Klein–Gordon levels of a spinless particle in the Hulthén potential, from both sides

In the continuum in three dimensions (ħ = c = 1, unit mass), (E − V)²ψ = (1 − ∇²)ψ with V = −0.0035/(e^(0.01r) − 1). The less singular solution is taken at r = 0. Bound the lowest positive E for ℓ = 0, ℓ = 1 and ℓ = 2. Errors are relative to the binding energy 1 − E.

Bounds are rounded outwards (lower ones down, upper ones up). Errors come from the printed numbers.

In each sector, and for any φ(r), completing a square gives 1 − ∇² ≥ M = 1 + φ′ + (2ℓ + 2)φ/r − φ². A solution needs (E − V)² ≥ M somewhere, and V ≤ 0, so E ≥ inf L with L = V + √M. From above, a trial energy E < 1 is at or above the level once ⟨(E − V)²⟩ ≥ 1 + ⟨p²⟩ in some state, so any reduced radial function u gives E ≤ ⟨V⟩ + √(1 + ⟨p²⟩ − ⟨V²⟩ + ⟨V⟩²). From a simple start, and with coefficients from convex optimization, each step adds the term that does best and can be rounded and proved in interval arithmetic, with near ties going to the shorter formula. A few of the others, picked by rank, are compared with it, using unrounded and uncertified optima. The tables give L at a few radii, the lower bound's error, and the time to round and prove it. Errors are measured from the middle of a validated node count's interval.

Take ℓ = 0. As V ≥ −0.35/r, N = ½ + √(0.25 − 0.1225) ≈ 0.857071 gives E ≥ N/√(N² + 0.1225) ≥ 0.9257 (2.5%).
1. With φ = 0.147/r + 0.376, M = 0.125391/r² + 0.641456/r + 0.858624 and L ≥ 0.92661, tightest at r ≈ 0.97 and ∞.
2. Adding r/(10 + r) removes 83% of the error. That gain would be 96% as large with e^(−0.1r) and 42% with e^(−2r). With φ = 0.14293/r + 0.379 − 0.005r/(10 + r), M = 0.1225010151/r² + 0.64965906/r + 0.856359 − 0.0135707/(10 + r) + 0.00379r/(10 + r) + 0.005r/(10 + r)² − 0.000025r²/(10 + r)² and L ≥ 0.92737, tightest at r ≈ 2.2.
3. Adding r/(100 + r²) removes 94% of the error. That gain would be 99.5% as large with r e^(−0.1r) and 47% with r/(1 + r). With φ = 0.14293/r + 0.37816 − 0.0044r/(10 + r) + 0.0321r/(100 + r²), φ′ + 2φ/r = 0.14293/r² + 0.75632/r − 0.0088(15 + r)/(10 + r)² + 0.0321(300 + r²)/(100 + r²)² and L ≥ 0.9275123, tightest at r ≈ 1.3 and 5.2.
4. Adding r/(4 + r²) removes 45% of the error. That gain would be 83% as large with e^(−r) and 54% with e^(−0.2r). With φ = 0.14293/r + 0.37806 − 0.0043r/(10 + r) + 0.0318r/(100 + r²) + 0.00029r/(4 + r²), φ′ + 2φ/r = 0.14293/r² + 0.75612/r − 0.0086(15 + r)/(10 + r)² + 0.0318(300 + r²)/(100 + r²)² + 0.00029(12 + r²)/(4 + r²)² and L ≥ 0.9275165, tightest at r ≈ 1.7 and 4.6.
A node count gives 0.92752160 < E < 0.92752161.
step | L(0.3) | L(1.3) | L(3) | L(5.5) | L(10) | error | time
1 | 0.93033 | 0.92677 | 0.92737 | 0.92774 | 0.92798 | 1.3% | 0.1 s
2 | 0.92836 | 0.92745 | 0.92740 | 0.92760 | 0.92791 | 0.21% | 0.2 s
3 | 0.9275917 | 0.9275124 | 0.9275184 | 0.9275131 | 0.9275952 | 0.013% | 0.3 s
4 | 0.9275186 | 0.9275170 | 0.9275177 | 0.9275181 | 0.9276065 | 0.0070% | 0.4 s
u = r e^(−0.43r) has ⟨p²⟩ = 0.1849, ⟨V⟩ ≈ −0.14876 and ⟨V²⟩ ≈ 0.04478, so the root is about 1.07808 and E ≤ 0.9294 (2.6%). u = r^0.86 e^(−0.379r) has ⟨p²⟩ ≈ 0.19950139, ⟨V⟩ ≈ −0.15250465 and ⟨V²⟩ ≈ 0.05629991, so the root is about 1.08002738 and E ≤ 0.9275228 (0.0016%). The Schrödinger level, near 0.94049 with its rest mass, is too high by about 18%.

Take ℓ = 1. As V ≥ −0.35/r, N = ½ + √(2.25 − 0.1225) ≈ 1.95860 gives E ≥ N/√(N² + 0.1225) ≥ 0.9844 (12%).
1. With φ = 0.12/r + 0.1685, M = 0.3456/r² + 0.63356/r + 0.97160775 and L ≥ 0.98569, tightest at r ≈ 8.1 and ∞.
2. Adding r e^(−0.05r) removes 88% of the error. That gain would be 98% as large with r/(400 + r²). With φ = 0.08/r + 0.1663 + 0.001015r e^(−0.05r), M = 0.2336/r² + 0.638592/r + 0.97234431 + 0.0049126e^(−0.05r) − 0.000388339r e^(−0.05r) − 0.000001030225r²e^(−0.1r) and L ≥ 0.986065, tightest at r ≈ 6.3 and 19.
3. Adding r/√(100 + r²) removes 72% of the error. That gain would be 96% as large with r/(25 + r²). With φ = 0.0415/r + 0.1762 + 0.0011r e^(−0.05r) − 0.01012r/√(100 + r²), φ′ + 4φ/r = 0.1245/r² + 0.7048/r + 0.000055(100 − r)e^(−0.05r) − 0.04048(125 + r²)/(100 + r²)^(3/2) and L ≥ 0.986101, tightest at r ≈ 6.7 and 18.
A node count gives 0.986115231 < E < 0.986115232.
step | L(3) | L(7.7) | L(13) | L(20) | L(30) | error | time
1 | 0.99015 | 0.98570 | 0.98592 | 0.98626 | 0.98655 | 3.1% | 70 ms
2 | 0.987065 | 0.986078 | 0.986090 | 0.986066 | 0.986159 | 0.36% | 0.1 s
3 | 0.986213 | 0.986103 | 0.986110 | 0.986104 | 0.986205 | 0.10% | 0.3 s
u = r² e^(−0.18r) has ⟨p²⟩ = 0.0324, ⟨V⟩ ≈ −0.02979049 and ⟨V²⟩ ≈ 0.00121771, so the root is about 1.01590834 and E ≤ 0.9861179 (0.019%). u = r^1.96 e^(−0.176r) has ⟨p²⟩ ≈ 0.0322576461, ⟨V⟩ ≈ −0.0297193160 and ⟨V²⟩ ≈ 0.0012209902, so the root is about 1.0158345799 and E ≤ 0.986115264 (0.00023%).

Take ℓ = 2. As V ≥ −0.35/r, N = ½ + √(6.25 − 0.1225) ≈ 2.97538 gives E ≥ N/√(N² + 0.1225) ≥ 0.99315 (32%).
1. With φ = 0.3/r + 0.104, M = 1.41/r² + 0.5616/r + 0.989184 and L ≥ 0.99453, tightest at r ≈ 20.
2. Adding r e^(−0.02r) removes 90% of the error. That gain would be 98% as large with r/(2500 + r²). With φ = 0.17/r + 0.1019 + 0.000594r e^(−0.02r), M = 0.8211/r² + 0.576754/r + 0.98961639 + 0.00395604e^(−0.02r) − 0.0001329372r e^(−0.02r) − 0.000000352836r²e^(−0.04r) and L ≥ 0.994788, tightest at r ≈ 18 and 47.
3. Adding r e^(−0.1r) removes 90% of the error. That gain would be 95% as large with e^(−0.05r). With φ = 0.084/r + 0.1017 + 0.0006536r e^(−0.02r) + 0.001084r e^(−0.1r), φ′ + 6φ/r = 0.42/r² + 0.6102/r + 0.000013072(350 − r)e^(−0.02r) + 0.0001084(70 − r)e^(−0.1r) and L ≥ 0.9948129, tightest at r ≈ 12 and 37.
A node count gives 0.9948156043 < E < 0.9948156044.
step | L(10) | L(18) | L(28) | L(42) | L(60) | error | time
1 | 0.99601 | 0.99455 | 0.99467 | 0.99497 | 0.99521 | 5.5% | 50 ms
2 | 0.995132 | 0.994788 | 0.994805 | 0.994791 | 0.994808 | 0.53% | 0.1 s
3 | 0.9948190 | 0.9948137 | 0.9948130 | 0.9948134 | 0.9948370 | 0.052% | 0.3 s
u = r³ e^(−0.12r) has ⟨p²⟩ = 9/625 = 0.0144, ⟨V⟩ ≈ −0.01233489 and ⟨V²⟩ ≈ 0.00019101, so the root is about 1.00715497 and E ≤ 0.9948201 (0.087%). u = r^2.97 e^(−0.116r) has ⟨p²⟩ ≈ 0.0137294892, ⟨V⟩ ≈ −0.0120070914 and ⟨V²⟩ ≈ 0.0001816573, so the root is about 1.0068227263 and E ≤ 0.994815635 (0.00059%).

Without the node counts, the best bounds above put the steps from one of these levels to the next between 0.058578 and 0.058599, and between 0.008697 and 0.008715.